Testing a local energy checked on a grid for a well between two plateaus

(a) A particle on the line has H = −d²/dx² + V with V = 4 tanh⁴x + (1/2) tanh³x (ħ²/2m = 1). E₀ is its lowest energy. Put t = tanh x ∈ (−1, 1), so that t′ = 1 − t² and V = 4t⁴ + t³/2, which tends to 7/2 on the left and 9/2 on the right. Let C be the least value of Hξ/ξ at t = −1/2, 0 and 1/2, where ξ > 0 has −ξ′/ξ = 8t³ + 2t. Prove or refute the claim E₀ ≥ C.
(b) A particle on the line has H = −d²/dx² + V with V = 4 tanh⁴x + tanh³x (ħ²/2m = 1). Put t = tanh x ∈ (−1, 1), so that t′ = 1 − t² and V = 4t⁴ + t³, which tends to 3 on the left and 5 on the right. The rest is as in (a).
(c) A particle on the line has H = −d²/dx² + V with V = 4 tanh⁴x + 2 tanh³x (ħ²/2m = 1). Put t = tanh x ∈ (−1, 1), so that t′ = 1 − t² and V = 4t⁴ + 2t³, which tends to 2 on the left and 6 on the right. The rest is as in (a).

Bounds are rounded outwards (lower ones down, upper ones up). Gaps and percentages come from the rounded numbers as printed.

(a) The local energy is 4t⁴ + t³/2 + (−24t⁴ + 22t² + 2) − (64t⁶ + 32t⁴ + 4t²) = −64t⁶ − 52t⁴ + t³/2 + 18t² + 2, with the values
  t = −1/2: −1 − 13/4 − 1/16 + 9/2 + 2 = 35/16
  t = 0: 2
  t = 1/2: −1 − 13/4 + 1/16 + 9/2 + 2 = 37/16
so C = 2. But as t → −1 it tends to −64 − 52 − 1/2 + 18 + 2 = −193/2, which is lower, so Barta's inequality with ξ does not give C.

Take ψ = φ = (sech x)^(7/5), so that ψ′/φ = −7t/5. Averaging over the normalized φ², (n + 14/5)⟨tⁿ⁺¹⟩ = n⟨tⁿ⁻¹⟩, so ⟨t²⟩ = 5/19, ⟨t³⟩ = 0 and ⟨t⁴⟩ = 75/551. Then
  kinetic = ⟨49t²/25⟩ = 49/95
  potential = ⟨4t⁴ + t³/2⟩ = 300/551
and E₀ ≤ 49/95 + 300/551 = 2921/2755 < 1.061. That is less than C, so the claim is false.

A valid lower bound. For real W(x), integrating ‖ψ′ + Wψ‖² by parts gives H = A†A + U, with A = d/dx + W and U = V + W′ − W². As A†A ≥ 0, E₀ ≥ inf U, and a number lies under U if the difference can be written with no negative term. With W = bt³ + at, U = −b²t⁶ + (−2ab − 3b + 4)t⁴ + t³/2 + (−a² − a + 3b)t² + a, and inf U is largest near a = 0.957 and b = 0.639. For W = 13t³/20 + 19t/20,
  W′ = −39t⁴/20 + t² + 19/20 and W² = 169t⁶/400 + 247t⁴/200 + 361t²/400
  U = −169t⁶/400 + 163t⁴/200 + t³/2 + 39t²/400 + 19/20
  U − 47/50 = (t + 1)[(1/400)(t − 2)² + t²(t + 3/10)²(169/250 − 169t/400) + t²(997t/40000 + 138/3125)] ≥ 0
so E₀ ≥ 47/50 = 0.94.

So 0.940 ≤ E₀ ≤ 1.061, a gap of 12% of the zero-point energy (1.04). Numerically (uncertified) E₀ ≈ 1.0432. On the same scale the lower bound misses it by 9.9%, and the upper by 1.7%. C = 2 lies above the numerical E₀ by 92% of that scale.

(b) The local energy is 4t⁴ + t³ + (−24t⁴ + 22t² + 2) − (64t⁶ + 32t⁴ + 4t²) = −64t⁶ − 52t⁴ + t³ + 18t² + 2, with the values
  t = −1/2: −1 − 13/4 − 1/8 + 9/2 + 2 = 17/8
  t = 0: 2
  t = 1/2: −1 − 13/4 + 1/8 + 9/2 + 2 = 19/8
so C = 2. But as t → −1 it tends to −64 − 52 − 1 + 18 + 2 = −97, which is lower, so Barta's inequality with ξ does not give C.

Take ψ = φ = e^(−x/4) (sech x)^(3/2), so that ψ′/φ = −3t/2 − 1/4. Averaging over the normalized φ², (n + 3)⟨tⁿ⁺¹⟩ = n⟨tⁿ⁻¹⟩ − (1/2)⟨tⁿ⟩, so ⟨t⟩ = −1/6, ⟨t²⟩ = 13/48, ⟨t³⟩ = −3/32 and ⟨t⁴⟩ = 55/384. Then
  kinetic = ⟨9t²/4 + 3t/4 + 1/16⟩ = 39/64 − 1/8 + 1/16 = 35/64
  potential = ⟨4t⁴ + t³⟩ = 55/96 − 3/32 = 23/48
and E₀ ≤ 35/64 + 23/48 = 197/192 < 1.027. That is less than C, so the claim is false.

A valid lower bound. With W = kt³ + bt + a, U = −k²t⁶ + (−2bk − 3k + 4)t⁴ + (1 − 2ak)t³ + (−b² − b + 3k)t² − 2abt + b − a², and inf U is largest near a = 0.107, b = 0.996 and k = 0.549. For W = 9t³/16 + t + 1/8,
  W′ = −27t⁴/16 + 11t²/16 + 1 and W² = 81t⁶/256 + 9t⁴/8 + 9t³/64 + t² + t/4 + 1/64
  U = −81t⁶/256 + 19t⁴/16 + 55t³/64 − 5t²/16 − t/4 + 63/64
  U − 9/10 = (t − 1/3)²[(t + 1)[(t + 3/4)²(297/512 − 81t/256) + (1165t/4096 + 7405/24576)] + 7/768] + (157/11520 − 13t/3456) ≥ 0
so E₀ ≥ 9/10 = 0.9.

So 0.900 ≤ E₀ ≤ 1.027, a gap of 12% of the zero-point energy (1.02). Numerically (uncertified) E₀ ≈ 1.0135. On the same scale the lower bound misses it by 11%, and the upper by 1.3%. C = 2 lies above the numerical E₀ by 97% of that scale.

(c) The local energy is 4t⁴ + 2t³ + (−24t⁴ + 22t² + 2) − (64t⁶ + 32t⁴ + 4t²) = −64t⁶ − 52t⁴ + 2t³ + 18t² + 2, with the values
  t = −1/2: −1 − 13/4 − 1/4 + 9/2 + 2 = 2
  t = 0: 2
  t = 1/2: −1 − 13/4 + 1/4 + 9/2 + 2 = 5/2
so C = 2. But as t → −1 it tends to −64 − 52 − 2 + 18 + 2 = −98, which is lower, so Barta's inequality with ξ does not give C.

Take ψ = φ = e^(−x/3) (sech x)^(4/3), so that ψ′/φ = −4t/3 − 1/3. Averaging over the normalized φ², (n + 8/3)⟨tⁿ⁺¹⟩ = n⟨tⁿ⁻¹⟩ − (2/3)⟨tⁿ⟩, so ⟨t⟩ = −1/4, ⟨t²⟩ = 7/22, ⟨t³⟩ = −47/308 and ⟨t⁴⟩ = 244/1309. Then
  kinetic = ⟨16t²/9 + 8t/9 + 1/9⟩ = 56/99 − 2/9 + 1/9 = 5/11
  potential = ⟨4t⁴ + 2t³⟩ = 976/1309 − 47/154 = 1153/2618
and E₀ ≤ 5/11 + 1153/2618 = 213/238 < 0.895. That is less than C, so the claim is false.

A valid lower bound. With W = kt³ + bt + a, U = −k²t⁶ + (−2bk − 3k + 4)t⁴ + (2 − 2ak)t³ + (−b² − b + 3k)t² − 2abt + b − a², and inf U is largest near a = 0.231, b = 0.885 and k = 0.447. For W = t³/2 + 4t/5 + 1/5,
  W′ = −3t⁴/2 + 7t²/10 + 4/5 and W² = t⁶/4 + 4t⁴/5 + t³/5 + 16t²/25 + 8t/25 + 1/25
  U = −t⁶/4 + 17t⁴/10 + 9t³/5 + 3t²/50 − 8t/25 + 19/25
  U − 11/16 = (t − 1/5)²[(t + 4/5)²[(t + 1)(11/20 − t/4) + 7/11] + (9/55)(t + 7/6)²] + (1661/50000 − 163t/6250) ≥ 0
so E₀ ≥ 11/16 > 0.687.

So 0.687 ≤ E₀ ≤ 0.895, a gap of 23% of the zero-point energy (0.909). Numerically (uncertified) E₀ ≈ 0.8822. On the same scale the lower bound misses it by 21%, and the upper by 1.4%. C = 2 lies above the numerical E₀ by 123% of that scale.